Raising a lower bound with T1 and T2 operators, a few at a time: one B–C π bond and one C–C π bond of the molecule C=C=BO

The molecule C₂H₃BO (SMILES C=C=BO, with its heavy atoms numbered from the left). It lies in the xy plane. Bond lengths in Å: C1–C2 1.31; C2–B 1.37. We keep 4 electrons in 4 atom-centred combinations of RHF/cc-pVDZ orbitals, and freeze the other 24. They are 1 = pz(C1), 2 = pz(C2), 3 = p(C2), 4 = p(B).

Let a_p and b_p remove an up and a down electron from orbital p, and E_pq = a_p†a_q + b_p†b_q. Then H = Σ h_pq E_pq + ½ Σ (pq|rs) (E_pq E_rs − δ_qr E_ps) is defined by these rounded integrals, with h_pq = h_qp and (pq|rs) = (qp|rs) = (rs|pq). Any others are set to zero. That can drop small repulsion integrals, apart from their mean field, which we add to h. With that and the rounding, this H is only a model of the active space. Energies are in millihartree.
h11 = −1167, h22 = −1545, h33 = −1504, h44 = −1006, h12 = −140, h34 = −165
(11|11) = 584, (11|22) = 335, (11|33) = 325, (11|44) = 199, (22|22) = 608, (22|33) = 545, (22|44) = 314, (33|33) = 609, (33|44) = 321, (44|44) = 494
(12|12) = 8, (23|23) = 31, (24|24) = 2, (34|34) = 7
(11|12) = −23, (11|34) = −4, (22|12) = −20, (22|34) = −9, (33|12) = −18, (33|34) = −11, (44|34) = −6

E₀ is the lowest energy of this finite-basis H for 4 electrons with total spin 0. ⟨H⟩ is linear in the moments γ_pq = ⟨E_pq⟩ and Γ(pq|rs) = ⟨E_pq E_rs⟩ − δ_qr γ_ps, the spin-free one- and two-electron reduced density matrices (RDMs). As H is real, we can take the state to be real, with γ_pq = γ_qp and Γ(pq|rs) = Γ(rs|pq) = Γ(qp|sr). Minimizing ⟨H⟩ over all values of the moments that meet a chosen set of necessary conditions is a semidefinite program, and gives a lower bound (the variational 2-RDM method, or bootstrap).

Our operators are the excitations E_pq, the triplet excitations M_pq = √6 b_p†a_q, the singlet pairs S_pq = b_q a_p + b_p a_q, the triplet pairs T_pq = √6 a_q a_p, the hole pairs S† and T†, and c_p = √2 a_p and c†. The square roots only clear fractions. Averaging a state over all directions of its spin leaves γ and Γ unchanged, so we always do so, for trial states too. Then γ and Γ determine the averages of our operators' products, through ⟨a_p†a_q⟩ = γ_pq/2, ⟨a_p†b_r†b_s a_q⟩ = [2Γ(pq|rs) + Γ(ps|rq)]/6 and ⟨a_p†a_r†a_s a_q⟩ = [Γ(pq|rs) − Γ(ps|rq)]/6, and the same with a and b exchanged.

The N-representability conditions that we impose are:
- Sum rules, two for the number of electrons and one for the total spin: Σ γ_pp = 4, Σ_r Γ(pq|rr) = 3γ_pq and Σ_r Γ(pr|rq) = 0.
- The square O†O has ⟨O†O⟩ ≥ 0 for every real combination O of the operators in a chosen basis, so that their moment matrix ⟨A†B⟩ is positive semidefinite. It has a block for each type of operator, and the constant 1 counts as type E. Complete blocks give the P (S, T), Q (S†, T†) and G (E, M) conditions.

For a cubic operator O, the three-body terms cancel in the anticommutator {O†, O} = O†O + OO†, which we take as its square. So ⟨{O†, O}⟩ ≥ 0 is one more condition on the same moments (Erdahl). Cubic operators in the basis get blocks of their own, with entries ⟨{A†, B}⟩. The blocks Ec and Ma hold the products E_pq c_r (spin 1/2) and M_pq a_r (spin 3/2), and if complete they give the T2 condition. Sc and Ta hold S_pq c_r (spin 1/2) and T_pq a_r (spin 3/2), and give T1. Not all are independent, as S_pq c_r + S_qr c_p + S_rp c_q = 0.

This H is small enough to diagonalize, so we do that first. To make a trial state, we take the main kets of the exact lowest state, and optimize and round their amplitudes. This trial state, which we don't normalize, gives an upper bound. In its kets, pq creates the singlet pair a_p†b_q† + a_q†b_p†, and pp creates a_p†b_p†.
ψ = 200|12 34⟩ + 190|12 33⟩ + 150|22 34⟩ + 137|11 33⟩ + 136|22 33⟩ + 125|11 34⟩ + 110|12 44⟩ + 93|22 44⟩ + 63|11 44⟩ + 10|14 23⟩ − 5|11 22⟩ − 3|33 44⟩
Its energy is U ≈ −3727.328, and its correlation energy, counted from the determinant of its most occupied natural orbitals, is 40. The orbitals hold 0.95, 1.05, 1.19 and 0.81 electrons. By the gap we mean U minus the lower bound, and by a gain or loss a rise or fall of the lower bound. We also use E₀ to judge our progress and decide when to stop.

We start with every linear and quadratic operator in the basis. The bound is then −3728.491.

At each step we look for single operators or small groups that would rule out the current minimizer, and shortlist them, mainly by cheap estimates that use ψ. We try each candidate by solving again, and keep the one that raises the bound most per operator. Those that we show or work through are picked afterwards: the winner, and a sample that favours large gains and violations. Choices are made before rounding, and ties or very near ties are broken arbitrarily. Gains, losses and computed bounds follow from the rounded gaps, so a very small gain or loss shows as zero. Moments, matrix entries, weights and other diagnostics are each rounded from unrounded values, so they can disagree in the last digits, or show as zero when small. Numbers are computed in floating point unless they are called proved. Proved bounds are rounded outwards, and the windows between them come from the printed numbers, as do percentages. By the minimizer we mean the optimal moments, taken near their analytic centre if they aren't unique.

The dual solution is a certificate: it writes ⟨H⟩ as the bound plus nonnegative terms, such as weighted squares. A term's slack is its value in ψ, so the slacks add up to the gap and show where the bound, or ψ, falls short. In a tight certificate, an operator's square can therefore have a large weight only if the operator nearly annihilates ψ. A certificate's split into squares isn't unique, so squares that we quote in different places can come from different splits. If a square averages to −v at the minimizer, forcing it up to zero should raise the bound by about kv²/2, where k is its stiffness. A new operator often gains more than that, since it allows other squares too. One extra solve gives the stiffness of every square: 1/k = gᵀ(∇²Φ)⁻¹g, where g is the gradient of that average with respect to the independent moments, and Φ = −μ Σ log det is the interior-point solver's barrier, summed over the blocks and scalar inequalities, at the central path's point with μ = gap/200.

Step 1. The gap is 1.163. We try 22 candidates, and show 8.
Slack in each block or other part of the certificate, leaving out any that rounds to zero: E 0.76, M 0.19, S 0.04, S† 0.05, T 0.06, T† 0.06.
(a) The minimizer has Γ(14|41) = −0.423 (−0.403 in ψ; coefficient 0 in ⟨H⟩). For A = E14c3, B = E13c4 and C = E23c3,
⟨{A†, A}⟩ = 2γ11 − Γ(11|33) + 2Γ(14|41) + Γ(33|44) = 0.515
⟨{A†, B}⟩ = −γ11 − Γ(13|31) − Γ(14|41) + Γ(34|43) = 0.613, ⟨{B†, B}⟩ = 2γ11 − Γ(11|44) + 2Γ(13|31) + Γ(33|44) = 0.712
⟨{A†, C}⟩ = Γ(14|32) = −0.441, ⟨{B†, C}⟩ = −Γ(12|34) − Γ(14|32) = −0.495, ⟨{C†, C}⟩ = γ22 − Γ(22|33) + Γ(33|33) = 0.40
So O = A − 0.7B + 0.3C has ⟨{O†, O}⟩ = −0.015, against 0.0022 in ψ.
Adding E13c4, E14c3 and E23c3 would give the enlarged matrix the lowest eigenvalue −0.011, whose eigenvector's square has stiffness 5000, which suggests a gain of 0.30. They gain 0.469, though none of them helps alone.
(b) The minimizer has Γ(23|32) = −0.661 (−0.645 in ψ; coefficient 31 in ⟨H⟩, counting every term with this moment) and Γ(22|33) = 1.223 (1.229 in ψ). For A = S23c4, B = S24c3 and C = S33c1,
⟨{A†, A}⟩ = 4 − 2γ22 − 2γ33 − 2γ44 + 2Γ(22|33) + Γ(22|44) + 2Γ(23|32) + Γ(33|44) = 0.515
⟨{A†, B}⟩ = −2 + γ22 + γ33 + γ44 − Γ(22|33) − Γ(22|44) − Γ(23|32) − Γ(24|42) + Γ(34|43) = 0.613, ⟨{B†, B}⟩ = 4 − 2γ22 − 2γ33 − 2γ44 + Γ(22|33) + 2Γ(22|44) + 2Γ(24|42) + Γ(33|44) = 0.712
⟨{A†, C}⟩ = 2Γ(14|32) = −0.882, ⟨{B†, C}⟩ = −2Γ(12|34) − 2Γ(14|32) = −0.990, ⟨{C†, C}⟩ = 8 − 4γ11 − 8γ33 + 4Γ(11|33) + 4Γ(33|33) = 1.61
So O = A − 0.6B + 0.2C has ⟨{O†, O}⟩ = −0.015, against 0.0031 in ψ.
Adding S23c4, S24c3 and S33c1 would give eigenvalue −0.012 and stiffness 4100, so we expect 0.30. They gain 0.579, though none of them helps alone.
Gains from other candidates: E14c1, E31c2 and E32c1 → 0.361; E14c4, E23c4 and E24c3 → 0.574; E23c4 and E24c3 → 0.364; E23c4, E24c3 and E41c4 → 0.413; M21a2, M23a4 and M31a3 → 0.447; S11c3, S14c2 and S24c1 → 0.465.
We keep S23c4, S24c3 and S33c1.

Step 2. The gap is 0.584. We try 22 candidates, and show 10.
(a) The minimizer has γ11 = 0.956 (0.952 in ψ) and Γ(13|23) = 0.011 (0.003 in ψ; coefficient 0 in ⟨H⟩). For A = S11c2, B = S23c4 and C = S33c1,
⟨{A†, A}⟩ = 8 − 8γ11 − 4γ22 + 4Γ(11|11) + 4Γ(11|22) = 0.0000
⟨{A†, B}⟩ = −2Γ(13|14) = 0.013, ⟨{B†, B}⟩ = 4 − 2γ22 − 2γ33 − 2γ44 + 2Γ(22|33) + Γ(22|44) + 2Γ(23|32) + Γ(33|44) = 0.550
⟨{A†, C}⟩ = −4Γ(13|23) = −0.043, ⟨{B†, C}⟩ = 2Γ(14|32) = −0.919, ⟨{C†, C}⟩ = 8 − 4γ11 − 8γ33 + 4Γ(11|33) + 4Γ(33|33) = 1.63
So O = A + 0.3B + 0.2C has ⟨{O†, O}⟩ = −0.0050, against 0.0047 in ψ.
Adding S11c2 would give eigenvalue −0.0045 and stiffness 8900, so we expect 0.090. It gains 0.182.
(b) The minimizer has Γ(14|23) = 0.025 (0.008 in ψ; coefficient 0 in ⟨H⟩) and γ11 = 0.956 (0.952 in ψ). For A = S22c1, B = S23c4 and C = S33c1,
⟨{A†, A}⟩ = 8 − 4γ11 − 8γ22 + 4Γ(11|22) + 4Γ(22|22) = 0.000
⟨{A†, B}⟩ = 2Γ(14|23) = 0.049, ⟨{B†, B}⟩ = 4 − 2γ22 − 2γ33 − 2γ44 + 2Γ(22|33) + Γ(22|44) + 2Γ(23|32) + Γ(33|44) = 0.550
⟨{A†, C}⟩ = 4Γ(23|23) = −0.060, ⟨{B†, C}⟩ = 2Γ(14|32) = −0.919, ⟨{C†, C}⟩ = 8 − 4γ11 − 8γ33 + 4Γ(11|33) + 4Γ(33|33) = 1.63
So O = A − 0.4B − 0.2C has ⟨{O†, O}⟩ = −0.0090, against 0.0063 in ψ.
Adding S22c1 would give eigenvalue −0.0087 and stiffness 2600, so we expect 0.10. It gains 0.140.
Gains from other candidates: M11a3, M12a4 and M41a2 → 0.144; M12a3 and M31a2 → 0.079; M21a3 and M31a2 → 0.092; S11c3, S14c2 and S44c3 → 0.149; S12c3 and S33c4 → 0.105; S13c4 → 0.071; S14c3 → 0.066; S44c1 → 0.049.
We keep S11c2, which takes three electrons from pz(C1) and pz(C2). The new certificate has S11c2 in the square of S23c4 + 0.88 S11c2 − 0.66 S24c3 + 0.17 S33c1, with weight 51.

Step 3. The gap is 0.402. We try 22 candidates, and show 10.
Terms with most slack, taking at most one from each block: the square of E33 − 0.83 E34 − 0.73 E44 + 0.51 E43 + … with weight 82 has 0.13; the square of M34 + 0.84 M22 + 0.7 M11 + 0.65 M12 + … with weight 9.0 has 0.05; the square of S23c4 + 0.88 S11c2 − 0.66 S24c3 + 0.17 S33c1 with weight 51 has 0.044.
(a) The minimizer has Γ(12|34) = 0.953 (0.929 in ψ; coefficient 0 in ⟨H⟩) and Γ(12|33) = 1.133 (1.125 in ψ; coefficient −36 in ⟨H⟩). For A = S44c2, B = S33c2, C = S33c1 and D = S34c1,
⟨{A†, A}⟩ = 8 − 4γ22 − 8γ44 + 4Γ(22|44) + 4Γ(44|44) = 1.6332
⟨{A†, B}⟩ = 4Γ(34|34) = 1.3439, ⟨{B†, B}⟩ = 8 − 4γ22 − 8γ33 + 4Γ(22|33) + 4Γ(33|33) = 1.4896
⟨{A†, C}⟩ = 0, ⟨{B†, C}⟩ = −4γ12 + 4Γ(12|33) = 0.7731, ⟨{C†, C}⟩ = 8 − 4γ11 − 8γ33 + 4Γ(11|33) + 4Γ(33|33) = 1.632
⟨{A†, D}⟩ = 2Γ(12|34) = 1.9057, ⟨{B†, D}⟩ = 2Γ(12|43) = 1.699, ⟨{C†, D}⟩ = −4γ34 + 2Γ(11|34) + 4Γ(33|34) = 0.401, ⟨{D†, D}⟩ = 4 − 2γ11 − 2γ33 − 2γ44 + Γ(11|33) + Γ(11|44) + 2Γ(33|44) + 2Γ(34|43) = 2.436
So O = A − 0.74B + 0.43C − 0.33D has ⟨{O†, O}⟩ = −0.0068, against 0.023 in ψ.
Adding S33c2, S34c1 and S44c2 would give eigenvalue −0.0087 and stiffness 1600, so we expect 0.061. They gain 0.181, and separately they gain 0.026, 0.023 and 0.008.
(b) The minimizer has Γ(22|22) = 0.3820 (0.3849 in ψ) and Γ(11|12) = 0.4380 (0.4358 in ψ; coefficient −46 in ⟨H⟩). For A = S22c1, B = S11c2 and C = S23c4,
⟨{A†, A}⟩ = 8 − 4γ11 − 8γ22 + 4Γ(11|22) + 4Γ(22|22) = 0.0001
⟨{A†, B}⟩ = 4γ12 − 4Γ(11|12) − 4Γ(12|22) = −0.0019, ⟨{B†, B}⟩ = 8 − 8γ11 − 4γ22 + 4Γ(11|11) + 4Γ(11|22) = 0.001
⟨{A†, C}⟩ = 2Γ(14|23) = 0.027, ⟨{B†, C}⟩ = −2Γ(13|14) = 0.007, ⟨{C†, C}⟩ = 4 − 2γ22 − 2γ33 − 2γ44 + 2Γ(22|33) + Γ(22|44) + 2Γ(23|32) + Γ(33|44) = 0.55
So O = A + 0.6B − 0.06C has ⟨{O†, O}⟩ = −0.0036, against 0.00083 in ψ.
Adding S22c1 would give eigenvalue −0.0035 and stiffness 3700, so we expect 0.023. It gains 0.050.
Gains from other candidates: M12a3, M21a3 and M41a2 → 0.028; M23a4, M41a4 and M42a3 → 0.028; S13c4 → 0.023; S13c4, S33c2 and S44c2 → 0.134; S14c3 → 0.019; S33c2 → 0.026; S33c2 and S44c2 → 0.070; S34c1 → 0.023.
We keep S33c2, S34c1 and S44c2.

Step 4. The gap is 0.221. We try 22 candidates, and show 8.
Terms with most slack: the square of E44 + 0.93 E11 + 0.79 E33 − 2.71 + … with weight 363 has 0.09; the square of M21 + 0.8 M11 + 0.47 M34 + 0.37 M43 + … with weight 17 has 0.05; the square of S44c2 − 0.81 S33c2 − 0.47 S24c3 − 0.23 S34c1 + … with weight 32 has 0.031.
add | lowest eigenvector of the enlarged matrix | eigenvalue −v | eigenvector's square in ψ | k | kv²/2 | gain
M23a4, M31a3 | M23a4 − 0.021 M31a3 | −0.00066 | 0.00031 | 48000 | 0.010 | 0.011
M23a4, M32a4 | M23a4 − 0.02 M32a4 | −0.00036 | 0.00042 | 74000 | 0.005 | 0.005
M23a4, M42a3 | M23a4 + 0.014 M42a3 | −0.000089 | 0.00045 | 77000 | <0.001 | 0.000
M31a2, M41a2 | 0.7 M31a2 + 0.7 M41a2 | −0.00056 | 0.00054 | 18000 | 0.003 | 0.002
S13c4 | 0.7 S13c4 + 0.4 S11c2 + 0.4 S34c1 + 0.3 S23c4 + … | −0.0017 | 0.00004 | 13000 | 0.019 | 0.066
S14c3 | 0.7 S14c3 − 0.4 S11c2 − 0.3 S23c4 + 0.3 S34c1 + … | −0.0019 | 0.00010 | 8900 | 0.016 | 0.066
S22c1 | 0.8 S22c1 + 0.4 S11c2 − 0.4 S23c4 + 0.1 S24c3 + … | −0.0030 | 0.00018 | 4300 | 0.019 | 0.054
S44c1 | 0.6 S33c1 − 0.5 S44c1 − 0.4 S44c2 + 0.3 S24c3 + … | −0.0014 | 0.00043 | 33000 | 0.032 | 0.058
We keep S13c4, which takes three electrons from pz(C1), p(C2) and p(B). To see why S13c4 and S34c1 go together, note that (S13c4)†|12 34⟩ = −0.5 (S34c1)†|12 34⟩ and (S13c4)†|14 23⟩ = −0.5 (S34c1)†|12 34⟩. In ψ, |12 34⟩ and |14 23⟩ have amplitudes 200 and 10, so they cancel in the adjoint of S13c4 + 0.53 S34c1. Its square averages to 0.0008 in ψ, against 0.67 for S13c4 alone. The new certificate has S13c4 in the square of S13c4 + 0.56 S34c1 + 0.2 S23c4 − 0.18 S24c3 + …, with weight 76, and its cross terms with S13c4 supply −89 of the coefficient −280 of γ12 in ⟨H⟩.

Step 5. The gap is 0.155. We try 22 candidates, and show 9.
add | eigenvector | −v | in ψ | k | kv²/2 | gain
M11a3, M41a2 | M41a2 + 0.015 M11a3 | −0.00059 | 0.00025 | 100000 | 0.017 | 0.012
M12a3, M12a4, M21a4, M22a3, M22a4 | 0.8 M12a4 + 0.6 M21a4 + 0.2 M22a3 + 0.08 M22a4 + … | −0.0012 | 0.00003 | 27000 | 0.019 | 0.047
M21a2, M23a4 | 0.9 M23a4 − 0.4 M21a2 | −0.000073 | 0.000029 | 770000 | 0.002 | 0.003
M21a4, M41a2 | M41a2 − 0.013 M21a4 | −0.00033 | 0.00041 | 110000 | 0.006 | 0.005
M41a2 | M41a2 | −0.00017 | 0.00054 | 110000 | 0.002 | 0.002
M41a2, M43a4 | M41a2 − 0.3 M43a4 | −0.00065 | 0.000052 | 140000 | 0.030 | 0.018
S12c4, S44c3 | S44c3 + 0.015 S12c4 | −0.00080 | 0.00032 | 57000 | 0.018 | 0.012
S44c1 | 0.7 S11c2 + 0.5 S33c1 − 0.4 S44c1 + 0.2 S23c4 + … | −0.00040 | 0.00032 | 8700 | 0.001 | 0.006
S44c3 | S44c3 | −0.00022 | 0.00073 | 62000 | 0.002 | 0.002
We keep M12a3, M12a4, M21a4, M22a3 and M22a4.

Step 6. The gap is 0.108. We try 12 candidates, and show 6.
add | eigenvector | −v | in ψ | k | kv²/2 | gain
M11a4 | 0.6 M12a4 − 0.5 M11a4 − 0.5 M22a4 + 0.4 M21a4 + … | −0.00083 | 0.000017 | 34000 | 0.012 | 0.007
M33a4 | 0.7 M33a4 + 0.5 M12a4 + 0.4 M21a4 + 0.09 M22a3 + … | −0.0012 | 0.00002 | 17000 | 0.012 | 0.007
M41a2 | M41a2 + 0.1 M21a4 + 0.08 M12a4 + 0.03 M22a4 + … | −0.00021 | 0.000003 | 67000 | 0.001 | 0.002
M43a4 | 0.7 M12a4 + 0.5 M21a4 − 0.4 M43a4 + 0.2 M22a3 + … | −0.000052 | 0.000030 | 1600000 | 0.002 | 0.003
S22c1 | 0.7 S22c1 − 0.5 S44c2 + 0.4 S33c2 + 0.2 S23c4 + … | −0.00014 | 0.00020 | 14000 | <0.001 | 0.002
S44c1 | 0.7 S11c2 + 0.5 S33c1 − 0.4 S44c1 + 0.1 S23c4 + … | −0.00014 | 0.00024 | 13000 | <0.001 | 0.001
We keep M11a4, which takes two electrons from pz(C1) and p(B) and puts one into pz(C1). Note that (M22a4)†|12 34⟩ = −(M11a4)†|12 34⟩ and (M22a4)†|14 23⟩ = (M11a4)†|12 34⟩. In ψ, |12 34⟩ and |14 23⟩ have amplitudes 200 and 10, so they cancel in the adjoint of M22a4 + 0.95 M11a4. Its square averages to 0.002 in ψ, against 1.9 for M22a4 alone. The new certificate has M11a4 in the square of M22a4 + 0.92 M11a4 − 0.21 M12a4 − 0.17 M21a4 + …, with weight 15.

Step 7. The gap is 0.101. We try 14 candidates, and show 7.
Terms with most slack: the square of E44 + 0.97 E11 + 0.47 E34 − 1.98 + … with weight 84 has 0.024; the square of S44c2 − 0.83 S33c2 − 0.34 S24c3 − 0.25 S34c1 + … with weight 25 has 0.021.
add | eigenvector | −v | in ψ | k | kv²/2 | gain
M21a3 | 0.6 M11a4 + 0.6 M22a4 + 0.4 M21a3 + 0.4 M12a3 + … | −0.000017 | 0.0000079 | 7200000 | 0.001 | 0.002
M21a3, M31a2, M41a2 | 0.6 M31a2 − 0.5 M21a3 − 0.4 M41a2 − 0.4 M12a3 + … | −0.00043 | 0.000012 | 17000 | 0.002 | 0.005
M31a2 | 0.7 M31a2 + 0.6 M12a4 + 0.4 M21a4 + 0.1 M22a3 + … | −0.00026 | 0.000017 | 29000 | 0.001 | 0.001
M41a2 | 0.8 M41a2 + 0.5 M12a4 + 0.4 M21a4 + 0.1 M22a4 + … | −0.00014 | 0.000011 | 25000 | <0.001 | 0.001
S44c1 | 0.7 S11c2 + 0.5 S33c1 − 0.4 S44c1 + 0.2 S24c3 + … | −0.00042 | 0.00025 | 14000 | 0.001 | 0.003
S22c1 | 0.7 S22c1 − 0.5 S44c2 + 0.4 S33c2 + 0.2 S23c4 + … | −0.00037 | 0.00023 | 14000 | 0.001 | 0.003
S22c1, S44c1 | 0.6 S22c1 + 0.4 S33c1 − 0.4 S44c1 + 0.3 S11c2 + … | −0.00080 | 0.00022 | 4800 | 0.002 | 0.004
We keep S44c1, which takes three electrons from pz(C1) and p(B).

Step 8. The gap is 0.098. We try 9 candidates, and show 7.
Gains from some candidates: M11a3 → 0.001; M21a3 → 0.002; M21a3, M31a2 and M41a2 → 0.003; M31a2 → 0.000; M41a2 → 0.000; M43a4 → 0.001; S22c1 → 0.001.
A larger group can help where its members can't. So when progress is slow, we may also add many of a block's operators at once, and repeatedly drop those that the certificate needs least. Of the groups along the way that are small enough for one step (never over 14) and keep over 15% of the gain that the pruning starts with, we take the one that gains most per operator. Blocks that are hardly violated or lack fewer than four operators are left out. A dash means that the operators added gain too little to be worth pruning, or that pruning left no such group.
block | lowest eigenvalue if complete | missing operators | gain from all | group left by pruning | its gain | per operator
Ec | −0.0027 | 64 | 0.081 | E12c1, E13c3, E14c3, E14c4, E21c1, E22c2, E24c3, E32c3, E33c1, E33c2, E42c4, E44c1, E44c2 | 0.029 | 0.0022
Ma | −0.00011 | 18 | 0.004 | – | – | –
Sc | −0.00014 | 15 | 0.004 | – | – | –
We keep E12c1, E13c3, E14c3, E14c4, E21c1, E22c2, E24c3, E32c3, E33c1, E33c2, E42c4, E44c1 and E44c2.

With 28 operators added, the bound is −3727.397 and the gap is 0.069. We stop here, because little is left to gain in this way.

To judge what completing one block would gain, we can add up kv²/2 over the negative eigenvectors that it would have at the last minimizer:
block | lowest eigenvalue | Σ kv²/2 | gain
Ec | −0.0024 | 0.13 | 0.052
Ma | −0.0012 | 0.024 | 0.009
Sc | −0.0016 | 0.023 | 0.009
Ta | 0 | 0 | 0.000
Completing every cubic block would leave a gap of 0.017.

The sum-of-squares certificate for the conditions that we chose, rounded to rational numbers and verified in exact arithmetic, proves E₀ ≥ −3727.398. These are some of its main squares:
weight | operator | slack
79 | E22c2 + 0.93 E32c3 + 0.88 E42c4 + 0.7 E12c1 + … | 0.005
31 | S13c4 + 0.61 S23c4 + 0.48 S34c1 + 0.35 S33c1 + … | 0.002
27 | M12a4 + 0.8 M21a4 + 0.2 M22a3 − 0.1 M11a4 + … | 0.001
23 | S11c2 + 0.64 S33c1 − 0.5 S44c1 − 0.42 S33c2 + … | 0.006
17 | M22a4 + 0.9 M11a4 + 0.1 M12a3 + … | <0.0001
1.5 | S44c2 − 0.78 S33c2 − 0.68 S24c3 + 0.57 S44c1 + … | 0.001
Note that (E22c2)†|12 34⟩ = −0.5 (E12c1)†|12 34⟩. So this ket of ψ is annihilated by the adjoint of E22c2 + 0.5 E12c1. Its square averages to 0.62 in ψ, against 1.0 for E22c2 alone.
Note that S23c4|22 34⟩ = −0.5 S33c1|12 33⟩. These kets have amplitudes 150 and 190 in ψ, so they cancel in S23c4 + 0.39 S33c1. Its square averages to 0.10 in ψ, against 0.55 for S23c4 alone.
Note that (M21a4)†|22 34⟩ = −(M12a4)†|11 34⟩. These kets have amplitudes 150 and 125 in ψ, so they cancel in the adjoint of M21a4 + 1.2 M12a4. Its square averages to 0.10 in ψ, against 1.0 for M21a4 alone.

With the trial state, we have proved −3727.398 ≤ E₀ ≤ −3727.328, a window of 0.070, or 0.18% of ψ's correlation energy. Our earlier diagonalization gave E₀ ≈ −3727.333, so the lower bound is off by 0.065 and the upper by 0.005.